Free energy of the spin-½ Heisenberg ferromagnet on the prismatic pentagonal lattice with two types of bond at T = 4

The infinite prismatic pentagonal lattice has sites A, B and C in each cell (x,y). With a bare letter meaning cell 0, the bonds of type 1 are the translates of A–C(0,−1), B–C and C–C(1,0); those of type 2 are the translates of A–B and A–B(−1,0). Each site has Pauli matrices σ = (X, Y, Z), and H is the sum of −σᵢ·σⱼ over bonds of type 1 and −(1/2) σᵢ·σⱼ over bonds of type 2. Bound f = −T ln tr e^(−H/T) per site.

Bounds are rounded outwards (lower ones down, upper ones up). Gaps and their scale Δ come from the printed numbers, and Δ is rounded up.

Cover the lattice with copies of a tile of N sites. The product of their Gibbs states gives Nf ≤ −T ln tr e^(−H_tile/T) + ⟨cut bonds⟩ (Gibbs–Bogoliubov).

The tile 1 = B, 2 = C, 3 = A(0,1) has these levels.
total spin 1/2: 0, 4
total spin 3/2: −2
The trace is 4e^(1/2) + 2 + 2e^(−1) ≈ 9.331, and the cut bonds average zero, so f ≤ −2.9777.

The tile 1 = B, 2 = C, 3 = B(1,0), 4 = C(1,0), 5 = A(0,1), 6 = A(1,1), repeated by (2,0) and (0,1), has these levels.
total spin 0: 3 − 4√2, 3 (×3), 3 + 4√2
total spin 1: the characteristic polynomial has the factor E³ − 7E² − 17E + 55, and the levels are −3.283, −1 (×3), 1, 2.030, 5 (×2), 8.252
total spin 2: −√17, −3 (×2), 1, √17
total spin 3: −5
With them unrounded, the trace is 7e^(5/4) + 5e^(1.03) + 3e^(0.82) + 10e^(3/4) + e^(0.66) + … ≈ 93.386, so f ≤ −3.0244.

These are the bounds from the tiles found to keep the most squared coupling, with times that leave out that search.
N | bonds kept | f ≤ | time
3 | 2 of 5 | −2.9777 | <0.01 s
6 | 5 of 10 | −3.0244 | <0.01 s
9 | 8 of 15 | −3.0393 | 0.03 s
12 | 11 of 20 | −3.0468 | 1 s

Now order the sites by y, then x, then letter. Give each a shield, a few earlier sites, and let h be its bonds to earlier sites. By strong subadditivity, f is at least the mean over sites of ⟨h⟩ − T[S(site and shield) − S(shield)]. Each term alone is at least −T ln λmax(R), where R is e^(−h/T) traced over the site.
A has the earlier neighbours B(−1,0), C(0,−1), and R has eigenvalues 2.037, 2.265 (×3). Its shield then grows by C(−1,0), C(1,−1), C(2,−1), C(3,−1).
B has the earlier neighbour A, and R = 2.043. Its shield then grows by C(−1,0), C(1,−1), C(2,−1), C(3,−1), C(4,−1).
C has the earlier neighbours B, C(−1,0), and R has eigenvalues 2.000, 2.444 (×3). Its shield then grows by C(2,−1), C(1,−1), C(3,−1), C(4,−1).
So −(4/3) ln(2.265 × 2.043 × 2.444) gives f ≥ −3.24. The Markov entropy decomposition instead minimizes that mean over density matrices that agree wherever their images under H's symmetries overlap, with shields grown to k sites. Its gap to the best tiling's f ≤ −3.0468 is given relative to Δ = 0.364, the most that the best lower bound lets f lie below −T ln 2.
k | unknown averages | f ≥ | gap/Δ | time
1 | 5 | −3.2177 | 47% | 0.1 s
2 | 5 | −3.1670 | 33% | 0.09 s
3 | 21 | −3.1386 | 25% | 0.1 s
4 | 58 | −3.1358 | 24% | 0.2 s
5 | 239 | −3.1357 | 24% | 1 s
6 | 883 | −3.1357 | 24% | 13 s

These are some uncertified averages in the density matrices that attain those bounds.
average | k = 1 | k = 2 | k = 6
⟨XX⟩ on A, C(0,−1) | 0.215 | 0.192 | 0.183
⟨XX⟩ on C, C(1,0) | 0.219 | 0.193 | 0.179
⟨XX⟩ on A, B | 0.146 | 0.144 | 0.108
⟨ZZ⟩ on B(−1,0), C(0,−1) | 0.282 | 0.301 | 0.030
⟨ZZ⟩ on B, C(−1,0) | 0.333 | 0.104 | 0.048

For comparison, the high-temperature series −T ln 2 − (7/4)T⁻¹ + (13/12)T⁻² + (253/96)T⁻³ is no bound. It is set beside the bounds on f here.
T | k = 5 ≥ | tiles ≤ | series
16 | −11.196 | −11.172 | −11.195
8 | −5.746 | −5.700 | −5.742
4 | −3.136 | −3.046 | −3.101
2 | −1.983 | −1.815 | −1.661
1 | −1.549 | −1.275 | 1.276